Three-spin clusters in a Heisenberg magnet on an infinite decorated chain of three sites per cell

Site i has spin sᵢ and spin vector Sᵢ (ħ = 1). H is the sum of h over all shifts of the site numbers by multiples of 3. Enclose the ground-state energy per cell, e₀, for
  (a) h = 2S₁·S₃ − S₁·S₄ + 3S₂·S₃ + 3S₂·S₄ + 2S₃·S₄, with all spins 1/2
  (b) h = 2S₁·S₃ + S₁·S₄ + 4S₂·S₃ + 2S₂·S₄ + S₃·S₄, with all spins 1/2
  (c) h = 6S₁·S₃ + 3S₁·S₄ + 4S₂·S₃ + 4S₂·S₄ + 6S₃·S₄, with all spins 1/2
  (d) h = 2S₁·S₃ + 2S₁·S₄ − S₂·S₃ + 4S₂·S₄ + 4S₃·S₄, with all spins 1/2

Bounds are rounded outwards (lower ones down, upper ones up). Percentages come from the rounded numbers as printed.

(a) Giving each term its own lowest eigenvalue, e₀ ≥ −31/4. On the doublets of three spins ½, the swaps 2Sᵢ·Sⱼ + ½ act as reflections in mirrors 60° apart. So a cluster with couplings u, v, w has the levels −(u + v + w)/4 ± R/2, with R² = u² + v² + w² − uv − uw − vw, and a quartet at (u + v + w)/4. Translates of a term count as the same term. Split h into these parts:
  −S₁·S₄ ≥ −1/4
  S₁·S₃ + S₂·S₃ has R² = 1 + 1 − 1 = 1, minimum −1
  2S₂·S₃ + 2S₂·S₄ + 2S₃·S₄ has R² = 4 + 4 + 4 − 4 − 4 − 4 = 0, minimum −3/2
  S₂·S₄ + S₄·S₆ has R² = 1, minimum −1
The shared terms add up: 1 + 1 = 2 for S₁·S₃; 1 + 2 = 3 for S₂·S₃; 2 + 1 = 3 for S₂·S₄. So e₀ ≥ −15/4 = −3.75.

For an upper bound, take the state, repeated every six sites, with
  the singlets S₂·S₃ = S₄·S₆ = S₅·S₇ = −3/4
A bond between separate factors of the state gives ⟨Sᵢᶻ⟩⟨Sⱼᶻ⟩. Two cells give e₀ ≤ [3·(−3/4) + 2·(−3/4) + 3·(−3/4)]/2 = −3.

Hence −3.75 ≤ e₀ ≤ −3, a gap of 25% of the trial energy's depth below the spectrum's mean (at 0). A ring of 12 sites gives −3.186 (uncertified).

(b) Term by term, e₀ ≥ −15/2. Split h into these parts:
  2S₁·S₃ + 2S₂·S₃ has R² = 4 + 4 − 4 = 4, minimum −2
  (1/2)S₁·S₄ + (1/2)S₄·S₇ has R² = 1/4 + 1/4 − 1/4 = 1/4, minimum −1/2
  2S₂·S₃ + 2S₂·S₄ + S₃·S₄ has R² = 4 + 4 + 1 − 4 − 2 − 2 = 1, minimum −7/4
Here 2 + 2 = 4 for S₂·S₃; 1/2 + 1/2 = 1 for S₁·S₄. So e₀ ≥ −17/4 = −4.25.

For an upper bound, take the state, repeated every six sites, with
  S₃ + S₄ (spin 1) and S₁ + S₂ (spin 1) coupled to spin 0, with scalar product −2
  the singlet S₅·S₆ = −3/4
In a group of sites at its largest spin p, Sᵢ acts as sᵢ/p times the group's spin, and an inner bond gives sᵢsⱼ. Two cells give e₀ ≤ [2·(−1/2) − 1/2 + 4·(−1/2) + 2·(−1/2) + 1/4 + 4·(−3/4)]/2 = −29/8 = −3.625.

Hence −4.25 ≤ e₀ ≤ −3.625, a gap of 17% of the trial energy's depth below the spectrum's mean (at 0). A ring of 12 sites gives −3.900.

(c) Term by term, e₀ ≥ −69/4. Split h into these parts:
  (3/2)S₁·S₃ + S₂·S₃ has R² = 9/4 + 1 − 3/2 = 7/4, minimum −5/8 − √7/4
  3S₁·S₃ + 3S₁·S₄ + 3S₃·S₄ has R² = 9 + 9 + 9 − 9 − 9 − 9 = 0, minimum −9/4
  3S₂·S₃ + 3S₂·S₄ + 3S₃·S₄ has R² = 0, minimum −9/4
  S₂·S₄ + (3/2)S₄·S₆ has R² = 1 + 9/4 − 3/2 = 7/4, minimum −5/8 − √7/4
Here 3/2 + 3 + 3/2 = 6 for S₁·S₃; 1 + 3 = 4 for S₂·S₃; 3 + 3 = 6 for S₃·S₄; 3 + 1 = 4 for S₂·S₄. So e₀ ≥ −23/4 − √7/2 ≥ −7.0729.

For an upper bound, take the state, repeated every six sites, with
  S₂ + S₆ (spin 1) and S₄ + S₅ (spin 1) coupled to spin 0, with scalar product −2
  the singlet S₁·S₃ = −3/4
Two cells give e₀ ≤ [6·(−3/4) + 4·(−1/2) + 6·(−1/2) + 4·(−1/2)]/2 = −23/4 = −5.75.

Hence −7.0729 ≤ e₀ ≤ −5.75, a gap of 23% of the trial energy's depth below the spectrum's mean (at 0). A ring of 12 sites gives −6.105.

(d) Term by term, e₀ ≥ −37/4. Split h into these parts:
  2S₁·S₃ + 2S₁·S₄ + 2S₃·S₄ has R² = 4 + 4 + 4 − 4 − 4 − 4 = 0, minimum −3/2
  −S₂·S₃ + 4S₂·S₄ + 2S₃·S₄ has R² = 1 + 16 + 4 + 4 + 2 − 8 = 19, minimum −5/4 − √19/2
Here 2 + 2 = 4 for S₃·S₄. So e₀ ≥ −11/4 − √19/2 ≥ −4.9295.

For an upper bound, take the state, repeated every three sites, with
  S₂ + S₃ (spin 1) and S₄ coupled to spin 1/2 up, with scalar product −1 and ⟨S₂ᶻ⟩ = ⟨S₃ᶻ⟩ = 1/3, ⟨S₄ᶻ⟩ = −1/6
The moments follow from a rule: if spins p and q are coupled to total spin S with Sᶻ = S, the first has the mean z component [S(S+1) + p(p+1) − q(q+1)]/(2S + 2). This gives ⟨h⟩ = 2·(−1/6)·(1/3) + 2·(−1/6)·(−1/6) − 1/4 + 4·(−1/2) + 4·(−1/2) = −155/36 ≤ −4.3055.

Hence −4.9295 ≤ e₀ ≤ −4.3055, a gap of 14% of the trial energy's depth below the spectrum's mean (at 0). A ring of 12 sites gives −4.372.